Temple and Schur bounds for Fe₄ as a sulfide-bridged cubane

Sites 1, 2, 3 are Fe³⁺ (s = 5/2); site 4 is Fe²⁺ (s = 2). H = Σ J Sᵢ·Sⱼ over 6 bonds (model values, cm⁻¹):
J = 400 on 1–3, 2–3
J = 350 on 1–2
J = 100 on 2–4, 3–4
J = 80 on 1–4
Bound E(S), the lowest energy of total spin S, and find the ground state's spin.

Bounds are rounded outwards (lower ones down, upper ones up), and the squared elements w and the terms of Schur's sum are rounded up. Errors and differences come from the printed numbers.

With S(…) summing spins, H is H₀ = 350 S₁·S₂ + 400 S(1,2)·S₃ + 100 S(1,2,3)·S₄ plus V = −20 S₁·S₄. If S(1,2) and S(1,2,3) have spins a and b, H₀ has Kambe's levels ε = −25 a(a+1) + 150 b(b+1) + 50 S(S+1) − 5112.5. Also −20 S₁·S₄ ≥ −20×(5/2)×2 = −100.

By Weyl, a sector's nth level is at least its nth ε − 100; ρ is this bound for n = 2. Its first Kambe state has ⟨H⟩ = η ≥ E, where each bond of V adds J × projection factors × the dot product of the groups it joins. V's squared elements w to other states follow from 6j symbols, and only nonzero ones are listed. Temple gives E ≥ η − Σw/(ρ − η) if η < ρ. The Schur complement gives E ≥ L if L < ρ and Σ w/(ε − 100 − L) ≤ η − L.

S = 3/2, 17 multiplets: (a, b) = (3, 1/2) at ε = −5112.5, (2, 1/2) at −4962.5, (4, 3/2) at −4862.5, (3, 3/2) at −4662.5, …
  η = −5112.5 − 20×(4/3)×(−3/2) = −5072.5, and ρ = −5062.5.
  To (2, 1/2) at −4962.5: w = 20²×27/4 = 2700
  To (4, 3/2) at −4862.5: w = 20²×30/7 < 1715
  To (3, 3/2) at −4662.5: w = 20²×5/2 = 1000
  To (2, 3/2) at −4512.5: w = 20²×27/28 < 385.8
  Temple: E ≥ −5072.5 − 5800.8/10 ≥ −5652.6, worse than Weyl's −5212.5.
  Schur: L = −5127.8 works, as 2700/65.3 + 1715/165.3 + 1000/365.3 + 385.8/515.3 ≤ 41.35 + 10.38 + 2.74 + 0.75 = 55.22 ≤ 55.3.

S = 1/2, 10 multiplets: (a, b) = (4, 3/2) at ε = −5012.5, (3, 3/2) at −4812.5, (2, 3/2) at −4662.5, (1, 3/2) at −4562.5, …
  η = −5012.5 − 20×(−9/2) = −4922.5, and ρ = −4912.5.
  To (3, 3/2) at −4812.5: w = 20²×27/7 < 1542.9
  To (5, 5/2) at −4512.5: w = 20²×11/18 < 244.45
  To (4, 5/2) at −4262.5: w = 20²×1/2 = 200
  To (3, 5/2) at −4062.5: w = 20²×2/63 < 12.699
  Temple: E ≥ −4922.5 − 2000.049/10 ≥ −5122.6, worse than Weyl's −5112.5.
  Schur: L = −4957.7 works, as 1542.9/45.2 + 244.45/345.2 + 200/595.2 + 12.699/795.2 ≤ 34.135 + 0.709 + 0.337 + 0.016 = 35.197 ≤ 35.2.

S = 5/2, 21 multiplets: (a, b) = (3, 1/2) at ε = −4862.5, (2, 1/2) at −4712.5, (4, 3/2) at −4612.5, (3, 3/2) at −4412.5, …
  η = −4862.5 − 20×(4/3) = −29335/6, between −4889.17 and −4889.16, and ρ = −4812.5.
  To (2, 1/2) at −4712.5: w = 20²×3 = 1200
  To (4, 3/2) at −4612.5: w = 20²×20/3 < 2667
  To (3, 3/2) at −4412.5: w = 20²×35/9 < 1556
  To (2, 3/2) at −4262.5: w = 20²×3/2 = 600
  Temple: E ≥ −4889.17 − 6023/76.66 ≥ −4967.8, worse than Weyl's −4962.5.
  Schur: L = −4918.4 works, as 1200/105.9 + 2667/205.9 + 1556/405.9 + 600/555.9 ≤ 11.34 + 12.96 + 3.84 + 1.08 = 29.22 ≤ 29.23.

Diagonalization certifies −5105.947 ≤ E(3/2) ≤ −5105.946. Errors from that upper end, relative to η − E ≈ −5072.5 + 5105.946 = 33.446, with Schur and Ritz keeping the lowest Kambe states exactly:
  Weyl: ≥ −5212.5 (319%)
  Temple: ≥ −5652.6 (1634%)
  1 state: ≥ −5127.8 (65%), ≤ −5072.5 (100%)
  2 states: ≥ −5111.6 (17%), ≤ −5096.2 (29%)
  3 states: ≥ −5107.7 (5.2%), ≤ −5101.0 (15%)
  5 states: ≥ −5106.029 (0.25%), ≤ −5105.39 (1.7%)
  9 states: ≥ −5105.947 (<0.01%), ≤ −5105.941 (0.015%)
Second-order perturbation theory, −5072.5 − 2700/150 − 1715/250 − 1000/450 − 385.8/600 ≈ −5100.2, is too high by 17% of η − E.

For other spins Weyl gives E(7/2) ≥ −4362.5 from (4, 3/2), E(9/2) ≥ −3412.5 from (5, 5/2), E(11/2) ≥ −1812.5 from (5, 7/2), and no less for the rest. So S = 3/2 is lowest, by between −4957.7 + 5105.946 = 148.246 and −4922.5 + 5105.947 = 183.447 cm⁻¹.